Adsorbed layer on the centred rectangular lattice, with V₁, W₁ and W₂

The infinite centred rectangular lattice consists of the integer points (x, y) with x + y even, with metric R² = x² + 2y². Each site has an occupation n = 0 or 1, and H = Σ V nᵢnⱼ + Σ W nᵢnⱼnₖ, counting each pair once, with couplings labelled by symmetry class. The particles model adatoms on the long-bridge sites of a bcc(110) face, ignoring any lower symmetry of the substrate. W₁ acts on every image of the triangle (0,0), (2,0), (1,1) (2 per site). W₂ acts on every image of the triangle (0,0), (1,1), (0,2) (2 per site).

class | R² | example | pairs per site
1 | 3 | (0,0) to (1,1) | 2

Bound the least energy per site E₀ at each coverage θ from 0 to 1, for (V₁, W₁, W₂) = (12, 5, 2), (6, 1, 1), (−20, 7, 5), (20, −3, 1), (3, 1, −1) and (20, −9, −5).

With spatial averages θ = ⟨n⟩, P = ⟨nᵢnⱼ⟩ and T = ⟨nᵢnⱼnₖ⟩, the energy per site is E = 2V₁P₁ + 2W₁T₁ + 2W₂T₂. An inequality that holds in every state of a small cluster can be averaged over all the cluster's symmetry images. That makes it a linear constraint on these moments in any configuration, periodic or not. Below, a, b, c, … are the values on a cluster's sites, in order, and brackets give the classes of their pairs. Coexisting domains of two structures attain the chord between their points (θ, E). Kanamori's method proves a chord to be E₀ by writing E minus the chord as a sum of nonnegative terms.

For (12, 5, 2), E = 24P₁ + 10T₁ + 4T₂. A search of periodic cells suggests these structures, with moments (θ, P₁, T₁, T₂):
I: the empty lattice; (0, 0, 0, 0); E = 0
II: particles only where x ≡ 0 mod 2 (2-site cell); (1/2, 0, 0, 0); E = 0
III: vacancies only where x ≡ 0 mod 3 (3-site cell); (2/3, 1/3, 0, 1/3); E = 28/3
IV: vacancies only at (0,0), with periods (2,2), (2,−2) (4-site cell); (3/4, 1/2, 1/4, 1/4); E = 31/2
V: the full lattice; (1, 1, 1, 1); E = 38

Chord I–II is exact, as E = 24P₁ + 10T₁ + 4T₂ ≥ 0.
On the pair a (0,0), b (1,1) [in class 1], L₁ = ⟨(1−a)(1−b)⟩ = 1 − 2θ + P₁ ≥ 0.
On the rhombus a (1,−1), b (0,0), c (2,0), d (1,1), add these lines, whose means follow the arrows:
  −(a + b + c + d) → −4θ
  abc + bcd → 2T₁
  abd + acd → 2T₂
Over 2⁴ states the least sum is −2, so L₂ = 1 − 2θ + T₁ + T₂ ≥ 0.
Chord II–III is exact, as E − (56θ − 28) = 24L₁ + 4L₂ + 6T₁ ≥ 0.
On (0,0), (2,0), (1,1) [ac, bc in class 1; abc in T₁], L₃ = ⟨c(1−a)(1−b)⟩ = θ − 2P₁ + T₁ ≥ 0.
Chord III–IV is exact, as E − (74θ − 40) = 36L₁ + 4L₂ + 6L₃ ≥ 0.
On (0,0), (1,1), (0,2) [ab, bc in class 1; abc in T₂], L₄ = ⟨b(1−a)(1−c)⟩ = θ − 2P₁ + T₂ ≥ 0.
Chord IV–V is exact, as E − (90θ − 52) = 52L₁ + 10L₃ + 4L₄ ≥ 0.

So at chemical potential μ the ground state has θ = 1/2 for 0 < μ < 56, θ = 2/3 for 56 < μ < 74 and θ = 3/4 for 74 < μ < 90. A linear program at fixed θ also bounds E₀, starting from the range that the one-site moment leaves each term alone (Fréchet's inequalities). The table gives its bound at the θ of II, III and IV as larger clusters are admitted, and the worst gap there, relative to the 31/4 by which II beats a random arrangement with the same θ, which has E = 31/4.

θ | 1/2 | 2/3 | 3/4 | gap
each term alone (Fréchet) | 0 | 8 | 31/2 | 17%
plus L on ≤ 3 sites | 0 | 8 | 31/2 | 17%
plus L on ≤ 4 sites | 0 | 28/3 | 31/2 | 0

For (6, 1, 1), E = 12P₁ + 2T₁ + 2T₂. The candidates are:
I: θ = 0, E = 0
II: θ = 1/2, E = 0
IV: θ = 3/4, E = 7
V: θ = 1, E = 16

Chord I–II is exact, as E = 12P₁ + 2T₁ + 2T₂ ≥ 0.
Chord II–IV is exact, as E − (28θ − 14) = 12L₁ + 2L₂ ≥ 0.
Chord IV–V is exact, as E − (36θ − 20) = 20L₁ + 2L₃ + 2L₄ ≥ 0.
So θ = 1/2 for 0 < μ < 28 and θ = 3/4 for 28 < μ < 36.

For (−20, 7, 5), E = −40P₁ + 14T₁ + 10T₂. The candidates are:
I: θ = 0, E = 0
VI: particles only where x − y ≡ 0 mod 4 (2-site cell); (1/2, 1/4, 0, 0); E = −10
IV: θ = 3/4, E = −14
V: θ = 1, E = −16

Chord I–VI is exact, as E + 20θ = 14L₃ + 6L₄ + 4T₂ ≥ 0.
Chord VI–IV is exact, as E − (−16θ − 2) = 2L₂ + 12L₃ + 8L₄ ≥ 0.
Chord IV–V is exact, as E − (−8θ − 8) = 8L₁ + 14L₃ + 10L₄ ≥ 0.
So θ = 1/2 for −20 < μ < −16 and θ = 3/4 for −16 < μ < −8. At θ = 1/2 the linear program's bound, with Fréchet's inequalities always kept, drops from −10 to −15 without L₃ and −13 without L₄. No other single L matters there.

For (20, −3, 1), E = 40P₁ − 6T₁ + 2T₂. The candidates are:
I: θ = 0, E = 0
II: θ = 1/2, E = 0
VII: vacancies only where y ≡ 0 mod 3 (3-site cell); (2/3, 1/3, 1/3, 0); E = 34/3
V: θ = 1, E = 36

On the sites of L₃, ⟨ac(1−b) + bc(1−a)⟩ = 2P₁ − 2T₁, so L₅ = P₁ − T₁ ≥ 0.
Chord I–II is exact, as E = 6L₅ + 34P₁ + 2T₂ ≥ 0.
Chord II–VII is exact, as E − (68θ − 34) = 34L₁ + 6L₅ + 2T₂ ≥ 0.
Chord VII–V is exact, as E − (74θ − 38) = 38L₁ + 2L₄ + 6L₅ ≥ 0.
So θ = 1/2 for 0 < μ < 68 and θ = 2/3 for 68 < μ < 74. At θ = 1/2 the linear program's bound drops from 0 to −3 without L₅. No other single L matters there.

For (3, 1, −1), E = 6P₁ + 2T₁ − 2T₂. The candidates are:
I: θ = 0, E = 0
II: θ = 1/2, E = 0
III: θ = 2/3, E = 4/3
V: θ = 1, E = 6

On the sites of L₄, ⟨ab(1−c) + bc(1−a)⟩ = 2P₁ − 2T₂, so L₆ = P₁ − T₂ ≥ 0.
Chord I–II is exact, as E = 2L₆ + 4P₁ + 2T₁ ≥ 0.
Chord II–III is exact, as E − (8θ − 4) = 4L₁ + 2L₆ + 2T₁ ≥ 0.
Chord III–V is exact, as E − (14θ − 8) = 8L₁ + 2L₃ + 2L₆ ≥ 0.
So θ = 1/2 for 0 < μ < 8 and θ = 2/3 for 8 < μ < 14. At θ = 1/2 the linear program's bound drops from 0 to −1 without L₆. No other single L matters there.

For (20, −9, −5), E = 40P₁ − 18T₁ − 10T₂. The candidates are:
I: θ = 0, E = 0
II: θ = 1/2, E = 0
V: θ = 1, E = 12

Chord I–II is exact, as E = 18L₅ + 10L₆ + 12P₁ ≥ 0.
Chord II–V is exact, as E − (24θ − 12) = 12L₁ + 18L₅ + 10L₆ ≥ 0.
So θ = 1/2 for 0 < μ < 24. At θ = 1/2 the linear program's bound drops from 0 to −9 without L₅ and −5 without L₆. No other single L matters there.

The searches whose results were kept took 0.4 s.